Exactly solvable pieces for the spin-1/2 Heisenberg model on the doubled hexagonal close-packed lattice, J = (2/3, 1, 1)

Spins 1/2 sit on the infinite doubled hexagonal close-packed lattice (two copies, or layers, joined site by site). Its 3D cell has four sites (A1 to A4), and A1(1,0,0) is A1 shifted by (1,0,0) cells. Each cell's 26 bonds form three symmetry classes:
class 1, J₁ = 2/3: A1–A1(1,0,0), A1–A1(0,1,0), A1–A1(1,1,0), A2–A2(1,0,0), A2–A2(0,1,0), A2–A2(1,1,0), A3–A3(1,0,0), A3–A3(0,1,0), A3–A3(1,1,0), A4–A4(1,0,0), A4–A4(0,1,0), A4–A4(1,1,0) (in a layer, making sheets)
class 2, J₂ = 1: A1–A3, A1–A3(−1,0,0), A1–A3(0,1,0), A1–A3(0,0,−1), A1–A3(−1,0,−1), A1–A3(0,1,−1), A2–A4, A2–A4(−1,0,0), A2–A4(0,1,0), A2–A4(0,0,−1), A2–A4(−1,0,−1), A2–A4(0,1,−1) (in a layer, making separate nets)
class 3, J₃ = 1: A1–A2, A3–A4 (rungs, making dimers)
H = Σ J Sᵢ·Sⱼ counts each bond once, with ħ = 1. Bound the ground-state energy per site, e.

Decimal bounds are rounded outwards (lower ones down, upper ones up). Gaps and percentages come from the printed numbers.

Let cₖ be the mean of ⟨S·S⟩ over class k. The classes have 3, 3 and 1/2 bonds per site, so e = 2c₁ + 3c₂ + (1/2)c₃. An operator inequality on a small piece, averaged over its symmetry copies, constrains c₁, c₂ and c₃ in any state. Minimizing e under such constraints gives a lower bound. A piece's sites are numbered as listed, and a sum of spins shares its letter with its quantum number.

Single bonds allow −3/4 ≤ c₁, c₂, c₃ ≤ 1/4, so e ≥ −33/8, with the optimum c = (−3/4, −3/4, −3/4).

Stars.
(a) On the seven-arm star {A1, A2, A3, A3(−1,0,0), A3(0,1,0), A3(0,0,−1), A3(−1,0,−1), A3(0,1,−1)}, K = S₂+…+S₈ and T = S₁+K give S₁·K = (1/2)T(T+1) − (1/2)K(K+1) − 3/8, with minimum −9/4 at (K, T) = (7/2, 3) (next −7/4 at (5/2, 2), then −5/4 at (3/2, 1)). Its bonds 1–3, 1–4, 1–5, 1–6, 1–7, 1–8 (class 2) and 1–2 (class 3) give 6c₂ + c₃ ≥ −9/4, which the last optimum's −21/4 violates.
(b) On the 13-arm star {A1, A2, A3, A1(1,0,0), A1(−1,0,0), A1(0,1,0), A1(0,−1,0), A3(−1,0,0), A3(0,1,0), A3(0,0,−1), A1(1,1,0), A1(−1,−1,0), A3(−1,0,−1), A3(0,1,−1)}, K = S₂+…+S₁₄ and T = S₁+K give S₁·K = (1/2)T(T+1) − (1/2)K(K+1) − 3/8, with minimum −15/4 at (K, T) = (13/2, 6) (next −13/4 at (11/2, 5), then −11/4 at (9/2, 4)). Its six class-1, six class-2 and one class-3 bonds give 6c₁ + 6c₂ + c₃ ≥ −15/4, which the last optimum's −39/4 violates.
By (a) and (b), e = (1/6)(6c₂ + c₃) + (1/3)(6c₁ + 6c₂ + c₃) ≥ −3/8 − 5/4 = −13/8, now at c = (−1/4, −1/3, −1/4).

Simplices gain nothing, as c = (−1/4, −1/4, −3/4) has the same energy and satisfies the earlier ones and all 3 inequalities kept for these pieces, which aren't listed here.

Complete multipartite pieces.
(c) On the triangular bipyramid {A1, A1(1,0,0), A1(0,−1,0), A3, A3(0,0,−1)}, K = S₄+S₅ and T = S₁+S₂+S₃+K give S₁·S₂ + S₁·S₃ + S₁·K + S₂·S₃ + S₂·K + S₃·K = (1/2)T(T+1) − (1/2)K(K+1) − 9/8, with minimum −7/4 at (K, T) = (1, 1/2) (next −3/4 at (0, 1/2), then −1/4 at (1, 3/2)). Its bonds 1–2, 1–3, 2–3 (class 1) and 1–4, 1–5, 2–4, 2–5, 3–4, 3–5 (class 2) give 3c₁ + 6c₂ ≥ −7/4, which the last optimum's −9/4 violates.
The new optimum also rests on a piece of an earlier kind.
(d) On the two-arm star {A1, A2, A1(1,0,0)}, K = S₂+S₃ and T = S₁+K give S₁·K = (1/2)T(T+1) − (1/2)K(K+1) − 3/8, with minimum −1 at (K, T) = (1, 1/2) (next 0 at (0, 1/2), then 1/2 at (1, 3/2)). Its bonds 1–3 (class 1) and 1–2 (class 3) give c₁ + c₃ ≥ −1, which the last optimum's −1 just meets.
By (d) and (c), e = (1/2)(c₁ + c₃) + (1/2)(3c₁ + 6c₂) ≥ −1/2 − 7/8 = −11/8, now at c = (−1/4, −1/6, −3/4).

Pieces with weighted inner bonds.
(e) On the 6-site piece {A1, A1(1,0,0), A1(1,1,0), A1(0,−1,0), A3, A3(0,0,−1)}, K = S₁+S₂, L = S₅+S₆, M = S₄+L, N = S₃+M and T = K+N give 3K·N + 2S₄·L + 6S₁·S₂ = (3/2)T(T+1) − (3/2)N(N+1) + M(M+1) − L(L+1) + (3/2)K(K+1) − 21/4, with minimum −13/2 at (K, L, M, N, T) = (0, 1, 1/2, 0, 0), (0, 1, 1/2, 1, 1), (1, 1, 1/2, 1, 0) and (1, 1, 3/2, 2, 1) (next −9/2). Its five class-1 and six class-2 bonds, counted with their weights, give 18c₁ + 16c₂ ≥ −13/2, which the last optimum's −43/6 violates.
(f) On the 8-site piece {A1, A2, A1(1,0,0), A1(0,−1,0), A1(−1,0,0), A1(−1,−1,0), A1(0,1,0), A1(1,1,0)}, K = S₃+S₄, L = S₅+S₆, M = S₇+S₈, N = S₂+K+L+M and T = S₁+N give 2S₁·N + S₇·S₈ + S₅·S₆ + S₃·S₄ = T(T+1) − N(N+1) + (1/2)M(M+1) + (1/2)L(L+1) + (1/2)K(K+1) − 3, with minimum −15/4 at (K, L, M, N, T) = (0, 0, 0, 1/2, 0), (0, 0, 1, 3/2, 1), (0, 1, 1, 5/2, 2) and (1, 1, 1, 7/2, 3) (next −11/4), up to swapping like groups of sites. Its bonds 1–3, 1–4, 1–5, 1–6, 1–7, 1–8, 3–4, 5–6, 7–8 (class 1) and 1–2 (class 3), counted with their weights, give 15c₁ + 2c₃ ≥ −15/4, which the last optimum's −21/4 violates.
(g) On the 8-site piece {A1, A2, A3, A3(−1,0,0), A3(0,1,0), A3(0,0,−1), A3(−1,0,−1), A3(0,1,−1)}, K = S₃+S₄+S₅, L = S₆+S₇+S₈, M = S₂+K+L and T = S₁+M give 3S₁·M + S₆·S₇ + S₆·S₈ + S₇·S₈ + S₃·S₄ + S₃·S₅ + S₄·S₅ = (3/2)T(T+1) − (3/2)M(M+1) + (1/2)L(L+1) + (1/2)K(K+1) − 27/8, with minimum −21/4 at (K, L, M, T) = (1/2, 1/2, 3/2, 1), (1/2, 3/2, 5/2, 2) and (3/2, 3/2, 7/2, 3) (next −15/4), up to swapping like groups of sites. Its six class-1, six class-2 and one class-3 bonds, counted with their weights, give 6c₁ + 18c₂ + 3c₃ ≥ −21/4, which the last optimum's −27/4 violates.
By (e), (f) and (g), e = (3/98)(18c₁ + 16c₂) + (2/49)(15c₁ + 2c₃) + (41/294)(6c₁ + 18c₂ + 3c₃) ≥ −39/196 − 15/98 − 41/56 = −425/392, now at c = (−41/196, −67/392, −15/49).

Trial states give upper bounds.
Point the spins in a plane, with A1 at 0°, A2 at 180°, A3 at 90°, A4 at 270°, and turn them by 210°, 90° and 0° per cell along the three axes. Then c₁ = (1/12)cos 60° + (1/12)cos 90° + (1/12)cos 150°, c₂ = (1/12)cos 90° + (1/12)cos 120° + (1/12)cos 180° and c₃ = (1/4)cos 180°, so e ≤ −0.5610.
Put A2 and A3 down and A1 and A4 up, reversing with each step along the second axis. Then 8 of 12, 8 of 12 and 2 of 2 bonds are antiparallel, so c = (−1/12, −1/12, −1/4) and e ≤ −13/24 < −0.5416.
On each antiparallel bond, with i up and j down, now apply exp(−2iθ SˣᵢSʸⱼ), and write s = sin θ, u = cos θ. These gates commute, and a partner of spin S shortens a site's mean spin by u^(2S). Summing 2S over a site's partners gives m = 9. With g = uᵐ⁻¹, a gated bond's ⟨S·S⟩ is multiplied by gᵢgⱼ + s(gᵢ + gⱼ), and any other's by u^(2S) for each partner that its ends don't share:
  c₁ = (1/12)u¹⁰ − (1/6)u¹⁶ − (1/3)su⁸
  c₂ = (1/12)u¹⁰ − (1/6)u¹⁶ − (1/3)su⁸
  c₃ = −(1/4)u¹⁶ − (1/2)su⁸
At s = 0.15, c ≈ (−0.1102, −0.1102, −0.2769) and e ≤ −0.6894.
Or isolate the square {A1, A4, A2, A3}, repeated in every cell. Rotation-averaged ground states make all other bonds vanish. On {A1, A4, A2, A3}, K = S₁+S₂, L = S₃+S₄ and T = K+L give K·L = (1/2)T(T+1) − (1/2)L(L+1) − (1/2)K(K+1), with minimum −2 at (K, L, T) = (1, 1, 0). So e ≤ (−2)/4 = −1/2 = −0.5.

Each row keeps the pieces above it, except in the last column. Gaps run from the exact fractions above to the −0.6894 of the gated state, relative to its magnitude.
pieces added | inequalities kept for these pieces (the strongest for each left side) | e ≥ | gap | e ≥ from these and single bonds
single bonds | 6 | −4.1250 | 498% | −4.1250
stars | 13 | −1.6250 | 136% | −1.6250
simplices | 3 | −1.6250 | 136% | −1.6250
complete multipartite pieces | 8 | −1.3750 | 99% | −1.3750
pieces with weighted inner bonds | 60 | −1.0842 | 57% | −1.0842
The last column also rests on:
  3c₁ ≥ −3/4, from equal weights on the triangle {A1, A1(1,0,0), A1(1,1,0)}
  c₁ + 2c₂ ≥ −3/4, from equal weights on the triangle {A1, A3, A3(0,1,0)}
  2c₁ + 2c₃ ≥ −2, from equal weights on the square {A1, A2(1,0,0), A2, A1(1,0,0)} (opposite corners first)
  for simplices, e = (1/2)c₃ + (1/6)(3c₁) + (3/2)(c₁ + 2c₂) ≥ −3/8 − 1/8 − 9/8 = −13/8
  for complete multipartite pieces, e = (1/4)(2c₁ + 2c₃) + (1/2)(3c₁ + 6c₂) ≥ −1/2 − 7/8 = −11/8
Of the inequalities kept in all rows together, 74 aren't printed above, as no bound in the table needs them.

So −1.0842 ≤ e ≤ −0.6894. The gated state leaves slack 2.7532 in (e), 1.5432 in (f) and 1.7745 in (g). Multiplied by 3/98, 2/49 and 41/294, that is 21%, 16% and 63% of the gap of 0.3948. With e ≤ −0.6894, single bonds and the lettered inequalities force −0.284 ≤ c₁ ≤ 0.186; −0.385 ≤ c₂ ≤ −0.004.

Varying J₁ alone needs no new inequality. The bound is then a broken line:
J₁ | optimal c | e ≥
0 to 1/3 | (1/4, −1/3, −1/4) | −9/8 + (3/4)J₁
1/3 to 2 | (−41/196, −67/392, −15/49) | −261/392 − (123/196)J₁